Young-diagram inequalities for an SU(3) strip with three sites and three squares per cell

For each n ∈ ℤ, the sites aₙ, bₙ and cₙ have three states (colours), P swaps two sites, and

H = Σₙ [P(aₙ, bₙ) + 2 [P(aₙ, aₙ₊₁) + P(bₙ, bₙ₊₁) + P(bₙ, cₙ) + P(cₙ, aₙ₊₁)]].

Bound the ground-state energy per cell, e, in exact rationals.

Bounds and percentage ranges are rounded outwards (lower ends down, upper ends up), but values after ≈ are rounded to the nearest. The gap and percentages come from the printed bounds.

Averaged over n, let x = ⟨P(aₙ, bₙ)⟩, y = ⟨P(aₙ, aₙ₊₁) + P(bₙ, bₙ₊₁)⟩/2 and z = ⟨P(bₙ, cₙ) + P(cₙ, aₙ₊₁)⟩/2, so that e = x + 4y + 4z. A block here is two groups of sites, with one coupling inside each and one between them. The sum P(A) of all swaps in a group equals Σ(column − row) over the boxes of its Young diagram, which has at most three rows and is written by row lengths. The swaps across are P(A; B) = P(A ∪ B) − P(A) − P(B), and α⊗β → γ gives the diagrams of A, B and A ∪ B. A block's lowest level, averaged over its images under the lattice's symmetries, is a linear inequality on the means, and a linear program combines these.

Single bonds give x ≥ −1, y ≥ −1 and z ≥ −1, so e ≥ −1 − 4 − 4 = −9. Such blocks of three gain nothing in x, y and z alone.

Blocks of four sites:
- P(a₁, c₁; b₁, a₂) is least for [11]⊗[2] → [211], at −2 + 1 − 1 = −2, tied with [2]⊗[11] → [211] and [2]⊗[2] → [22], so x + y + 2z ≥ −2 (the last optimum had −4).
- P(a₁, c₁, a₃; a₂) is least for [21]⊗[1] → [211], at −2 − 0 = −2, so 2y + z ≥ −2 (was −3).
Then e = (x + y + 2z) + (3/2)(2y + z) + (1/2)z ≥ −2 − 3 − 1/2 = −11/2 = −5.5. An optimal point is x = 1/2, y = −1/2, z = −1. Such blocks of five or six gain nothing in x, y and z alone.

Bring in the uncoupled p = ⟨P(bₙ, aₙ₊₁)⟩, which must cancel in the end:
- P(a₁, b₁, c₁, a₃; a₂) is least for [22]⊗[1] → [221], at −2 − 0 = −2, tied with [31]⊗[1] → [311], so 2y + z + p ≥ −2.
- 2P(b₁, a₂; c₁) − P(b₁, a₂) is least for [11]⊗[1] → [111], at 2(−3 + 1) − (−1) = −3, tied with [2]⊗[1] → [21], so 4z − p ≥ −3.
Then e = (x + y + 2z) + (11/8)(2y + z) + (1/8)(2y + z + p) + (1/8)(4z − p) ≥ −2 − 11/4 − 1/4 − 3/8 = −43/8 = −5.375. An optimal point is x = 1/8, y = −5/8, z = −3/4, p = 0.

Bring in the uncoupled q = ⟨P(aₙ, cₙ) + P(cₙ, bₙ₊₁)⟩/2, r = ⟨P(bₙ, cₙ₊₁) + P(cₙ, aₙ₊₂)⟩/2 and t = ⟨P(aₙ, aₙ₊₂) + P(bₙ, bₙ₊₂)⟩/2, which must cancel in the end:
- 3P(a₁, c₁, a₂; b₁, a₃) + 5P(a₁, c₁, a₂) is least for [111]⊗[11] → [221], at 3(−2 + 3 + 1) + 5×(−3) = −9, tied with [111]⊗[2] → [311] and [21]⊗[2] → [221], so 3x + 8y + 8z + 3p + 5q + 3r + 3t ≥ −9.
- 2P(a₁, c₁; a₂) − P(a₁, c₁) is least for [11]⊗[1] → [111], at 2(−3 + 1) − (−1) = −3, tied with [2]⊗[1] → [21], so 2y + 2z − q ≥ −3.
- 3P(a₁, c₁, a₃; a₂) − P(a₁, c₁, a₃) is least for [21]⊗[1] → [211], at 3(−2 − 0) − 0 = −6, tied with [3]⊗[1] → [31], so 6y + 3z − q − r − t ≥ −6.
Then e = (8/9)(x + y + 2z) + (1/27)(3x + 8y + 8z + 3p + 5q + 3r + 3t) + (2y + z) + (2/27)(2y + 2z − q) + (1/9)(6y + 3z − q − r − t) + (1/9)(4z − p) ≥ −16/9 − 1/3 − 2 − 2/9 − 2/3 − 1/3 = −16/3 ≈ −5.3333. An optimal point is x = 0, y = −2/3, z = −2/3, p = 1/3, q = 1/3, r = 1/3, t = −2/3.

All two-group blocks of up to six among seven consecutive sites (ordered a₁, b₁, c₁, a₂, …), with 12 unknowns, give e ≥ −5.2830 from 10 inequalities, a separate certificate that is not printed. The uncoupled p, q, r and t were picked with hindsight, by trying subsets of the means in this program's certificate.

From above, take products of antisymmetrized blocks. A swap is −1 inside one, and between blocks its mean is the chance of equal colours. Periods of 1, 2, 3 and 4 cells were searched.
- Single sites, repeated every two cells: give colour 1 to a₁, c₁, b₂ and colour 2 to b₁, a₂, c₂. Then x = 0, y = 0 and z = 0, so e ≤ 0.
- Pairs, repeated every four cells: antisymmetrize a₁a₂ in colours {1, 2}, b₁c₁ in colours {1, 3}, b₂c₂ in colours {2, 3}, a₃a₄ in colours {1, 3}, b₃c₃ in colours {1, 2} and b₄c₄ in colours {2, 3}. Then x = 1/4, y = (−2×1 + 6×1/4)/8 = −1/16 and z = (−4×1 + 4×1/4)/8 = −3/8, so e ≤ −3/2 = −1.5.
- Up to three sites, repeated every cell: antisymmetrize b₁c₁a₂ in a singlet. Then x = 1/3, y = 1/3 and z = −1, so e ≤ −7/3 ≈ −2.3333.

Numerically, weighted clusters of 9 sites certify e ≥ −4.536 (0.6 s for the best cluster tried), and a matrix-product state of bond dimension 32 certifies e ≤ −3.950 (9 s). The gap between the rational bounds −5.2830 (from all two-group blocks) and −7/3 is 2.95, about 42% of the best upper bound's depth below the infinite-temperature energy of 3. By the numerical bounds, the rational lower bound's own error is 25 to 46% of that gap.

The matrix-product state has x = 0.4362, y = −0.3805, z = −0.7160, p = −0.0415, q = 0.3114, r = 0.0699 and t = 0.4305 (uncertified). Its excess over −16/3, which includes its own error, is the sum of each inequality's slack times its multiplier:

inequality | slack | multiplier | product
x + y + 2z ≥ −2 | 0.6237 | 8/9 | 0.5544
3x + 8y + 8z + 3p + 5q + 3r + 3t ≥ −9 | 4.4703 | 1/27 | 0.1656
2y + z ≥ −2 | 0.5230 | 1 | 0.5230
2y + 2z − q ≥ −3 | 0.4956 | 2/27 | 0.0367
6y + 3z − q − r − t ≥ −6 | 0.7572 | 1/9 | 0.0841
4z − p ≥ −3 | 0.1775 | 1/9 | 0.0197

These products, from the rounded means, add up to 1.3835.

With coupling J on the y and z bonds, e = x + 2Jy + 2Jz. Keep to coupled pairs. Other blocks then matter too:
- P(a₁, b₂; b₁, a₂) is least for [11]⊗[2] → [211], at −2 + 1 − 1 = −2, tied with [2]⊗[11] → [211] and [2]⊗[2] → [22], so x + y ≥ −1.
- P(a₁, c₁, b₂, a₃; a₂) is least for [22]⊗[1] → [221], at −2 − 0 = −2, tied with [31]⊗[1] → [311], so x + 2y + z ≥ −2.

J | optimal x, y, z | e ≥
0 to 1/2 | −1, 0, −1/2 | −1 − J
1/2 to 3/4 | −1/2, −1/2, −1/2 | −1/2 − 2J
3/4 to 3/2 | 0, −2/3, −2/3 | −(8/3)J
3/2 to 4 | 1/2, −1/2, −1 | 1/2 − 3J